The Ising ferromagnet in a field on a two-dimensional net with coordination 5, 6 and 7, from its Lee–Yang zeros

The infinite net has sites A, B and C in each cell (r₁,r₂). The bonds are A–A(0,1), A–B, A–B(0,−1), A–B(0,1), A–C, A–C(0,−1), B–C(1,−1), B–C(1,1), C–C(0,1) and their translates, where a bare letter means cell 0. Relative to all spins up, each bond of unlike spins has weight u = e^(−2βJ) = 2/3, and each down spin z = e^(−2βh) = 1/2. Bound p = lim (ln Z)/N per site.

Bounds, including that on the zeros' angle, are rounded outwards (lower ones down, upper ones up). Gaps come from the printed numbers.

By Lee and Yang all zeros lie at z = e^(iθ), so p is the mean of g(x) = ½ ln(1/4 + (1/2)x) over x = 2 − 2cos θ in [0, 4], and g's derivatives alternate in sign. The cluster expansion p = Σ bₖzᵏ gives cₖ = ⟨cos kθ⟩ = −k bₖ, and then ⟨x⟩ = 2 − 2c₁, ⟨x²⟩ = 6 − 8c₁ + 2c₂, and so on.

A cell has one site of coordination 5, one site of coordination 6 and one site of coordination 7, nine bonds, four triangles and eight four-rings. Expanding the density of down spins on Weitz's tree of self-avoiding walks gives, per cell of three sites:
3b₁ = u⁵ + u⁶ + u⁷, so c₁ = −608/6561
3b₂ = 2u⁹ + (7/2)u¹⁰ − (7/2)u¹² − 2u¹³ − (3/2)u¹⁴, so c₂ ≈ −0.04689
3b₃ = u¹² + 11u¹³ + 14u¹⁴ − (47/3)u¹⁵ − 31u¹⁶ − 10u¹⁷ + (31/3)u¹⁸ + 12u¹⁹ + 6u²⁰ + (10/3)u²¹, so c₃ ≈ −0.03394
3b₄ = u¹⁴ + 4u¹⁵ + 23u¹⁶ + 52u¹⁷ − 4u¹⁸ − 148u¹⁹ − (689/4)u²⁰ + 28u²¹ + 216u²² + 148u²³ − (43/4)u²⁴ − 64u²⁵ − 45u²⁶ − 20u²⁷ − (35/4)u²⁸, so c₄ ≈ −0.02925
3b₅ = u¹⁶ + 8u¹⁷ + 26u¹⁸ + 58u¹⁹ + 97u²⁰ + 76u²¹ − 336u²² − 1025u²³ − 604u²⁴ + (6461/5)u²⁵ + 2107u²⁶ + 506u²⁷ − 1252u²⁸ − 1371u²⁹ − (2174/5)u³⁰ + 256u³¹ + 326u³² + 175u³³ + 70u³⁴ + (126/5)u³⁵, so c₅ ≈ −0.02619
The next cₖ are about −0.0241, −0.0224, −0.0209.

For k = 0, 1, …, the moments mₖ = ⟨xᵏ⟩ begin 1, 14338/6561, then about 6.64758, 22.2853, 78.2378, 282.190. The means of (4 − x)xᵏ begin 11906/6561, then about 2.09377, 4.30500, 10.9034, 30.7611. These means, and the rules and series below, use the unrounded cₖ.

A Gauss, Radau or Lobatto rule replaces the spectrum by a few weighted nodes with the same moments up to order K, fixing none, one or both ends of x's range as nodes. The others are the roots of a polynomial that is orthogonal under the weight which vanishes at those ends. The rule integrates a Hermite interpolant of g, whose remainder has one sign, so rules with a node at 0 give lower bounds and the others upper bounds.
K = 1: Lobatto gives 0.4537 g(0) + 0.5463 g(4) ≈ −0.3145 + 0.2215, so p ≥ −0.093.
   Gauss gives g(2.185), so p ≤ 0.148.
K = 2: Radau gives 0.2816 g(0) + 0.7184 g(3.042) ≈ −0.195 + 0.205, so p ≥ 0.010.
   Radau gives 0.6376 g(1.154) + 0.362424 g(4) ≈ −0.0606 + 0.1470, so p ≤ 0.087.
K = 3: Lobatto gives 0.19908 g(0) + 0.52386 g(2.056) + 0.27706 g(4) ≈ −0.138 + 0.064 + 0.112, so p ≥ 0.038.
   Gauss, from the roots of x² − 4.144559x + 2.409683, gives 0.4588 g(0.6995) + 0.5412 g(3.445) ≈ −0.117 + 0.184, so p ≤ 0.067.
K = 4: Radau, from the roots of x² − 5.062x + 5.200, gives 0.1511 g(0) + 0.4077 g(1.433) + 0.4412 g(3.629) ≈ −0.105 − 0.007 + 0.160, so p ≥ 0.048.
   Radau, from the roots of x² − 3.142x + 1.253, gives 0.3542 g(0.4687) + 0.4251 g(2.673) + 0.2207 g(4) ≈ −0.1284 + 0.0981 + 0.0895, so p ≤ 0.060.

Gaps are relative to the last row's midpoint, p ≈ 0.0543.
K | p ≥ | p ≤ | gap/p
5 | 0.0518 | 0.0564 | 8.5%
6 | 0.0532 | 0.0553 | 3.9%
7 | 0.05387 | 0.05472 | 1.6%
8 | 0.05413 | 0.05451 | 0.70%
These rules and 8 exact moments took 5 s. Up to K = 1 the lower rules don't beat the trivial p ≥ 0. The cluster expansion begins with about 0.046334 + 0.0058608 + 0.0014142 + 0.00045709 ≈ 0.05407. Over a range of z, until the bounds grow wide, K = 8 gives:
z | p ≥ | p ≤
1/10 | 0.009513 | 0.009514
1/4 | 0.024843 | 0.024845
1/2 | 0.05413 | 0.05451
3/4 | 0.085 | 0.098

The magnetization is M = ⟨(3/4)/(1/4 + (1/2)x)⟩. That function's derivatives have the opposite signs, so the K = 8 rules swap sides and give 0.8657 ≤ M ≤ 0.8724. The lowest node of the upper rule for p, x = 0.1625, proves that zeros come within 0.406 radians of z = 1.